Particular solutions in a convex pentagon

The vertices are A(0, 0), B(3, 0), C(4, 1), D(3, 3) and E(0, 2), anticlockwise. Enclose the lowest eigenvalues of the continuum −∇² with hard walls.

Bounds are rounded outwards (lower ones down, upper ones up), and the relative error ε is rounded up.

In polar coordinates about a corner, with θ = 0 on the next side and continuous across the polygon, write [ν] = J_ν(1.51r) sin νθ. If ν is a multiple of 180°/angle, this vanishes on both adjacent sides. The sum u of the terms below solves −∇²u = 1.51²u exactly, and is fitted to be small on the walls. Every fit starts from an accurate finite-element estimate of the level.

corner | angle | terms | r, θ at (2, 1.2) | value there
A | 90° | −2.12[2] − 2.01[4] | 2.332, 31.0° | −1.1995
B | 135° | 1.09[4/3] − 1.62[8/3] − 5.06[4] | 1.562, 84.8° | 0.9543
C | 108.43° | −0.46[1.660] − 3.63[3.320] − 4.13[4.980] | 2.010, 57.7° | 0.1419
D | 98.13° | −0.34[1.834] − 0.37[3.669] | 2.059, 42.5° | −0.1925
E | 108.43° | 1.24[1.660] − 3.73[3.320] | 2.154, 68.2° | 1.2965

side | u at its midpoint, corner by corner | proved bound on its size along the side
AB | 0.8155 − 0.0227 − 0.8023 = −0.0095 | 0.019
BC | −0.392 + 0.040 + 0.365 = 0.013 | 0.029
CD | −0.136 − 0.955 + 1.086 = −0.005 | 0.031
DE | 0.0957 + 1.6193 − 1.7297 = −0.0147 | 0.018
EA | −1.4828 + 1.5761 − 0.0922 = 0.0011 | 0.011

On the disc of radius 1.2 about (2, 1.2), the angular mean of u is 1.001 J₀(1.51r), whose square integrates to 1.001²π×1.2²(J₀² + J₁²), with J₀ = 0.333 and J₁ = 0.582 at the rim. So ‖u‖ ≥ 1.42. Then ε = (wall maximum)√area/‖u‖ ≤ 0.031√9/1.42 ≤ 0.066, and Moler–Payne puts a level between 1.51²/(1 ± ε), in [2.13, 2.45]. It is λ₁, since finite elements prove λ₂ ≥ 4.54. Longer sums, with the wavenumber refitted, give:

terms | relative error ε | lower | upper | time
16 | 0.0098 | 2.256 | 2.302 | 0.2 s
24 | 9.3×10⁻⁵ | 2.27839 | 2.27882 | 0.2 s
32 | 1.8×10⁻⁶ | 2.2786024 | 2.2786107 | 0.3 s
40 | 1.1×10⁻⁷ | 2.27860631 | 2.27860682 | 0.3 s

With one corner left out and all 32 terms placed at the others, ε is 0.018 without B (ν = 4/3), 0.0049 without E (ν = 1.660), 0.0039 without C (ν = 1.660), 0.0016 without D (ν = 1.834) and 8.1×10⁻⁵ without A (ν = 2).

Higher levels are enclosed in the same way, and numbered by finite-element bounds on their neighbours.

level | the one before ≤ | the next ≥ | ε, 40 terms | enclosure
2 | 2.28 | 6.68 | 7.6×10⁻⁷ | 4.5873487 to 4.5873557
3 | 4.59 | 8.11 | 3.5×10⁻⁶ | 6.760558 to 6.760606
4 | 6.77 | 9.54 | 1.7×10⁻⁵ | 8.22726 to 8.22755